Magnetization steps of spins 1 on a polyhedron of 14 quadrilaterals

All 16 sites have spin s = 1. H = Σ J Sᵢ·Sⱼ over 28 bonds:
J = 1 on the path 1–2–…–16, 1–4, 1–10, 2–9, 3–6, 3–8, 4–11, 5–12, 6–13, 7–14, 9–14, 10–15, 11–16, 13–16
Bound the lowest energy E(S) of each total spin. With M the total Sᶻ, which M are provably the ground state's in H − hM?

Bounds on E(S) are rounded outwards (lower ones down, upper ones up), and the largest ε is rounded up. Gaps, steps and percentages come from the printed numbers.

The polarized state has E(16) = 28×1 = 28. A magnon Σ uᵢS⁻ᵢ lowers this by ε if εuᵢ = Σⱼ J sⱼ(uᵢ − uⱼ). Here Σⱼ J sⱼ is 3 on {1,2,5,7,8,12,15,16} and 4 on {3,4,6,9,10,11,13,14}, which leads to ε(ε − 4)⁴(ε² − 10ε + 20)(ε³ − 10ε² + 28ε − 20)(ε³ − 10ε² + 28ε − 22)² = 0. The largest ε is the top root of ε² − 10ε + 20, just under 7.2361. With each spin split into 2s spins 1/2, magnons are bosons whose hard cores and SᶻSᶻ repulsion (J > 0) only raise the energy, so E(16 − k) ≥ 28 − 7.2361k, and ε is the saturation field.

For S = 10, split H − 5.75M into solvable pieces, whose minima add up to a lower bound. S(A) sums the spins on the sites A, and a ⊗ b → c gives the sizes of two spins and of their sum. M′ is a piece's own M:
  S₁·S₂ − 2M′ is least at 1 ⊗ 1 → 1: −1 − 2×1 = −3; likewise S₅·S₁₂, S₇·S₈ and S₁₅·S₁₆
  0.25 S₃·S₄ − 0.25M′ is least at 1 ⊗ 1 → 0: 0.25×(−2) − 0.25×0 = −0.5; likewise S₃·S₆, S₄·S₁₁, S₆·S₁₃, S₉·S₁₀, S₉·S₁₄, S₁₀·S₁₁ and S₁₃·S₁₄
  0.25 S₃·S(2,8) − 0.75M′ is least at 1 ⊗ 2 → 2: 0.25×(−1) − 0.75×2 = −1.75; likewise S₉·S(2,8), S₁₁·S(12,16) and S₁₃·S(12,16)
  0.25 S₄·S(1,5) − 0.75M′ is least at 1 ⊗ 2 → 2: 0.25×(−1) − 0.75×2 = −1.75; likewise S₆·S(5,7), S₁₀·S(1,15) and S₁₄·S(7,15)
  0.75 S(1,11)·S(4,10) − 2.25M′ is least at 2 ⊗ 2 → 2: 0.75×(−3) − 2.25×2 = −6.75; likewise S(3,5)·S(4,6), S(6,14)·S(7,13) and S(9,15)·S(10,14)
  0.75 S(2,8)·S(3,9) − 2.25M′ is least at 2 ⊗ 2 → 2: 0.75×(−3) − 2.25×2 = −6.75; likewise S(11,13)·S(12,16)
Bonds in several pieces get their full J: 0.75 + 0.25 = 1 on 1–4, 2–3, 3–4 (and bonds equivalent by symmetry). The pieces' fields total 2.25 + 2 + 2×0.75 = 5.75 on 1, 2, 5, 7, 8, 12, 15, 16; 2×2.25 + 0.75 + 2×0.25 = 5.75 on 3, 4, 6, 9, 10, 11, 13, 14. The sum is −4×3 − 8×0.5 − 4×1.75 − 4×1.75 − 4×6.75 − 2×6.75 = −70.5, so at M = S, E(S) ≥ −70.5 + 5.75S.

A moment bound minimizes ⟨H⟩ requiring only ⟨O†O⟩ ≥ 0 for spin polynomials O of a given degree, and that S² acts as S(S+1) in the moments used. From degree 2 it also uses two facts about a sector's lowest state: ⟨[H, Sᵢ·Sⱼ×Sₖ]⟩ = 0, and ⟨[O, [H, O]]⟩ ≥ 0 for O = Σ c Sᵢ·Sⱼ. At S = 10 the sizes are 23 (<0.1 s) and 1031 (4 s) moments. Certified bounds on E(S), with the pieces retuned for each S:
S | multiplets | magnons ≥ | pieces ≥ | degree 1 ≥ | degree 2 ≥ | trial ≤
15 | 15 | 20.763 | 20.666 | −4.626 | 20.510 | 20.764
14 | 120 | 13.527 | 13.333 | −11.179 | 13.521 | 13.917
13 | 664 | 6.291 | 6.000 | −17.266 | 7.020 | 7.505
12 | 2820 | −0.945 | −1.000 | −22.891 | 1.009 | 1.550
11 | 9708 | −8.181 | −7.250 | −28.058 | −4.514 | −3.945
10 | 28,000 | −15.417 | −13.000 | −32.773 | −9.553 | −8.976
9 | 69,120 | −22.653 | −18.000 | −37.040 | −14.111 | −13.543
8 | 148,122 | −29.889 | −22.000 | −40.865 | −18.194 | −17.649
7 | 278,070 | −37.125 | −26.000 | −44.251 | −21.807 | −21.295
6 | 459,576 | −44.361 | −30.000 | −47.204 | −24.956 | −24.487
5 | 669,240 | −51.598 | −33.000 | −49.726 | −27.646 | −27.227
4 | 854,880 | −58.834 | −35.334 | −51.823 | −29.882 | −29.518
3 | 945,504 | −66.070 | −36.000 | −53.497 | −31.666 | −31.358
2 | 877,320 | −73.306 | −36.000 | −54.750 | −32.999 | −32.745
1 | 625,992 | −80.542 | −36.000 | −55.584 | −33.884 | −33.674
0 | 227,475 | −87.778 | −36.000 | −56.001 | −34.322 | −34.140

Relative to the spectrum's width, about 28 + 34.14 = 62.14, the worst gaps to the trial energies are 86% for magnons (at S = 0), 9.4% for pieces (at S = 4), 41% for degree 1 (at S = 15) and 0.93% for degree 2 (at S = 10).

M = S is lowest wherever its trial energy − hS is below the lower bound − hS′ of every other spin S′. That proves these steps below saturation:
  M = 0 between h = 0 and −33.884 + 34.14 = 0.256
  M = 1 between h = −33.674 + 34.322 = 0.648 and −32.999 + 33.674 = 0.675
The widest of these, at M = 0, spans 3.5% of the saturation field. The table leaves M = 2, 3, 4, 5, 6, 7, 8, 9, 10, 11, 12, 13, 14 and 15 undecided. The graph is bipartite, so Lieb–Mattis gives S = 0 at h = 0 without any numerics.